Temple's inequality for a quartic-plus-sextic potential in three dimensions

(a) A particle in three dimensions has H = −∇² + V with V = r⁶/10 + r⁴/2 (ħ²/2m = 1). E₀ is its lowest energy with angular momentum ℓ = 1. Enclose E₀ from the mean and variance of H in simple states, with a proved bound on the next level.
(b) As in (a), with V = r⁶/2 + r⁴/2.
(c) As in (a), with V = r⁶ + r⁴/2.

Bounds are rounded outwards (lower ones down, upper ones up), and energy variances are rounded up. Gaps and percentages come from the rounded numbers as printed.

(a) Writing ψ = rYf(r), with Y a spherical harmonic, makes f a radial function in 5 dimensions, with ∇²f = f″ + 4f′/r and weight r⁴.

Let E₁ be the next level in this sector. The harmonic potential V₀ = 4r² has levels eₙ = 2(4n + 5). Since
  V − V₀ + 43/8 = r⁶/10 + r⁴/2 − 4r² + 43/8 = (1/10)r²(r² − 5/2)² + (r² − 37/16)² + 7/256 ≥ 0
min–max gives E₁ ≥ 18 − 43/8 = 101/8.

If E₁ ≥ ρ, then (H − E₀)(H − ρ) ≥ 0, so a state of mean energy η < ρ and variance σ² gives Temple's bounds η − σ²/(ρ − η) ≤ E₀ ≤ η. Take ρ = 101/8.

For f = φ = e^(−r²), (H − 10)f = (r⁶/10 + r⁴/2 − 4r²)φ. Averaging over the normalized φ², ⟨rⁿ⁺²⟩/⟨rⁿ⟩ = (n + 5)/4, so ⟨r²⟩ = 5/4, ⟨r⁴⟩ = 35/16, ⟨r⁶⟩ = 315/64, ⟨r⁸⟩ = 3465/256, ⟨r¹⁰⟩ = 45045/1024 and ⟨r¹²⟩ = 675675/4096. Then
  (f, (H − 10)f) = ⟨r⁶/10 + r⁴/2 − 4r²⟩ = 63/128 + 35/32 − 5 = −437/128
  ‖(H − 10)f‖² = ⟨r¹²/100 + r¹⁰/10 − 11r⁸/20 − 4r⁶ + 16r⁴⟩ = 27027/16384 + 9009/2048 − 7623/1024 − 315/16 + 35 = 228011/16384
so η = 10 − 437/128 = 843/128 and σ² = 228011/16384 − (437/128)² < 2.27. Thus E₀ ≥ 843/128 − 2.27/(101/8 − 843/128) > 6.21.

So 6.21 ≤ E₀ ≤ 6.59, a gap of 5.9% of the height above the bottom of the well. Numerically (uncertified) E₀ ≈ 6.414. On the same scale the lower bound misses it by 3.2%, and the upper by 2.7%. Weinstein's η − σ, which is first order in σ, gives only E₀ ≥ 5.07 for this state.

(b) The harmonic potential V₀ = 25r²/4 has levels eₙ = (5/2)(4n + 5). Since
  V − V₀ + 27/4 = r⁶/2 + r⁴/2 − 25r²/4 + 27/4 = (r² − 7/4)²(r²/2 + 69/32) + (3/32)(r² − 5/4)² ≥ 0
min–max gives E₁ ≥ 45/2 − 27/4 = 63/4.

Take ρ = 63/4.

For f = φ = e^(−5r²/4), (H − 25/2)f = (r⁶/2 + r⁴/2 − 25r²/4)φ. Averaging over the normalized φ², ⟨rⁿ⁺²⟩/⟨rⁿ⟩ = (n + 5)/5, so ⟨r²⟩ = 1, ⟨r⁴⟩ = 7/5, ⟨r⁶⟩ = 63/25, ⟨r⁸⟩ = 693/125, ⟨r¹⁰⟩ = 9009/625 and ⟨r¹²⟩ = 27027/625. Then
  (f, (H − 25/2)f) = ⟨r⁶/2 + r⁴/2 − 25r²/4⟩ = 63/50 + 7/10 − 25/4 = −429/100
  ‖(H − 25/2)f‖² = ⟨r¹²/4 + r¹⁰/2 − 6r⁸ − 25r⁶/4 + 625r⁴/16⟩ = 27027/2500 + 9009/1250 − 4158/125 − 63/4 + 875/16 = 47383/2000
so η = 25/2 − 429/100 = 821/100 and σ² = 47383/2000 − (429/100)² < 5.29. Thus E₀ ≥ 821/100 − 5.29/(63/4 − 821/100) > 7.50.

So 7.50 ≤ E₀ ≤ 8.21, a gap of 8.9% of the height above the bottom of the well. Numerically (uncertified) E₀ ≈ 7.985. On the same scale the lower bound misses it by 6.1%, and the upper by 2.8%. Weinstein's η − σ, which is first order in σ, gives only E₀ ≥ 5.91 for this state.

(c) The harmonic potential V₀ = 9r² has levels eₙ = 3(4n + 5). Since
  V − V₀ + 73/8 = r⁶ + r⁴/2 − 9r² + 73/8 = (r² − 3/2)²(r² + 19/8) + (9/8)(r² − 11/6)² ≥ 0
min–max gives E₁ ≥ 27 − 73/8 = 143/8.

Take ρ = 143/8.

For f = φ = e^(−3r²/2), (H − 15)f = (r⁶ + r⁴/2 − 9r²)φ. Averaging over the normalized φ², ⟨rⁿ⁺²⟩/⟨rⁿ⟩ = (n + 5)/6, so ⟨r²⟩ = 5/6, ⟨r⁴⟩ = 35/36, ⟨r⁶⟩ = 35/24, ⟨r⁸⟩ = 385/144, ⟨r¹⁰⟩ = 5005/864 and ⟨r¹²⟩ = 25025/1728. Then
  (f, (H − 15)f) = ⟨r⁶ + r⁴/2 − 9r²⟩ = 35/24 + 35/72 − 15/2 = −50/9
  ‖(H − 15)f‖² = ⟨r¹² + r¹⁰ − 71r⁸/4 − 9r⁶ + 81r⁴⟩ = 25025/1728 + 5005/864 − 27335/576 − 105/8 + 315/4 = 33215/864
so η = 15 − 50/9 = 85/9 and σ² = 33215/864 − (50/9)² < 7.58. Thus E₀ ≥ 85/9 − 7.58/(143/8 − 85/9) > 8.54.

So 8.54 ≤ E₀ ≤ 9.45, a gap of 10% of the height above the bottom of the well. Numerically (uncertified) E₀ ≈ 9.099. On the same scale the lower bound misses it by 6.1%, and the upper by 3.9%. Weinstein's η − σ, which is first order in σ, gives only E₀ ≥ 6.69 for this state.